Free energy of a spin-1 Heisenberg cluster of six sites

Quantum spins a, b, c, d, e, f of size 1 have H = ΣJ S·S′ = a·b + b·c + b·e + b·f + 2 (a·e + c·d + d·e). With ħ and Boltzmann's constant 1, bound F = −T ln Z at T = 3.

Bounds are rounded outwards (lower ones down, upper ones up), and the gaps between them come from the printed numbers.

There are 3⁶ = 729 states. With X = S(S + 1) = 2, the means mₙ of Hⁿ over them are m₁ = 0, m₂ = ΣJ²XX′/3 = (4×2² + 3×4×2²)/3 = 64/3 and, with one triangle, abe, m₃ = (2/3)ΣΠ(JX) − ΣJ³XX′/6 = (2/3)(16) − 112/6 = −8. Exact integer traces give the next ones as 3520/3, −30200/27, 2438768/27, −12988024/81.

Adding angular momenta, b·(a + c + e + f) ≥ −5, 2 e·(a + d) ≥ −6 and 2 c·d ≥ −4, so H ≥ −15. Parallel spins give the ceiling 10.

Z/729 is the mean over the spectrum of φ(x) = exp(−(1/3)x), whose derivatives alternate in sign. A Gauss, Radau or Lobatto rule replaces the spectrum by a few weighted nodes with the same first K moments. It fixes none, one or both of those two ends as nodes, and the others are the roots of an orthogonal polynomial. By Hermite's remainder it overestimates Z if it has a node at −15, and otherwise underestimates it.
K = 2: Radau gives (64/739) φ(−15) + (675/739) φ(64/45) ≈ 12.85 + 0.57, so F ≥ −27.566.
   Radau gives (75/91) φ(−32/15) + (16/91) φ(10) ≈ 1.6782 + 0.0063, so F ≤ −21.339.
K = 3: Lobatto gives 0.038403 φ(−15) + 0.8396 φ(−148/193) + 0.1220 φ(10) ≈ 5.700 + 1.084 + 0.004, so F ≥ −25.521.
   Gauss, from the roots of 24x² + 9x − 512, gives 0.47972 φ(−4.8101) + 0.52028 φ(4.4351) ≈ 2.384 + 0.119, so F ≤ −22.527.
K = 4: Radau, from the roots of 4753x² − 10287x − 84232, gives 0.015064 φ(−15) + 0.589084 φ(−3.26444) + 0.3959 φ(5.429) ≈ 2.2357 + 1.7489 + 0.0648, so F ≥ −23.971.
   Radau, from the roots of 989x² + 4394x − 12516, gives 0.29819 φ(−6.4155) + 0.63595 φ(1.9726) + 0.06586 φ(10) ≈ 2.531 + 0.330 + 0.002, so F ≤ −22.930.
K = 5: Lobatto, from the roots of x² + 2.1915x − 14.382, gives 0.006923 φ(−15) + 0.39372 φ(−5.0432) + 0.5462 φ(2.852) + 0.05320 φ(10) ≈ 1.0275 + 2.1148 + 0.2111 + 0.0019, so F ≥ −23.407.
   Gauss, from the roots of 57933x³ + 41136x² − 3170889x − 414104, gives 0.181945 φ(−7.69883) + 0.6101 φ(−0.1304) + 0.20794 φ(7.119) ≈ 2.3684 + 0.6372 + 0.0194, so F ≤ −23.095.
K = 6: Radau, from the roots of x³ − 2.2149x² − 48.403x + 44.688, gives 0.003405 φ(−15) + 0.26155 φ(−6.4155) + 0.5788 φ(0.9012) + 0.1562 φ(7.729) ≈ 0.5053 + 2.2197 + 0.4286 + 0.0119, so F ≥ −23.232.
   Radau, from the roots of x³ + 6.369x² − 29.59x − 78.77, gives 0.11045 φ(−8.726) + 0.4916 φ(−2.049) + 0.35907 φ(4.406) + 0.038907 φ(10) ≈ 2.025 + 0.973 + 0.083 + 0.001, so F ≤ −23.151.

Twenty traces took 0.3 s. Gaps are relative to −T ln 729 − F, which is 3.40 at the last row's midpoint, and K = 11 is skipped.
K | F ≥ | F ≤ | gap
6 | −23.232 | −23.151 | 2.4%
7 | −23.185 | −23.166 | 0.56%
8 | −23.1740 | −23.1703 | 0.11%
9 | −23.17168 | −23.17104 | 0.019%
10 | −23.17132 | −23.17120 | 0.0035%
12 | −23.1712339 | −23.1712315 | 7.1×10⁻⁵%
For the lower bound at K = 6, the bond-by-bond floor −20 gives −23.317, and the floor −11.80 from a certified diagonalization gives −23.196.

The susceptibility has χT = tr M²e^(−H/T)/Z, with M = ΣSᶻ. The same rules bound that trace, on the spectrum weighted by M², and it is divided by the opposite bound on Z. The mean of M² over all states is ΣX/3 = 4, that of M²H is (2/9)ΣJXX′ = 80/9, and higher powers of H give 2816/27, 13984/27, 510160/81, 9664160/243. With K = 12:
T | F ≥ | F ≤ | χT ≥ | χT ≤
12 | −79.994 | −79.993 | 3.325 | 3.326
6 | −41.326 | −41.325 | 2.782 | 2.783
3 | −23.172 | −23.171 | 2.021 | 2.022
3/2 | −15.658 | −15.655 | 1.267 | 1.272
3/4 | −13.27 | −13.04 | 0.54 | 1.24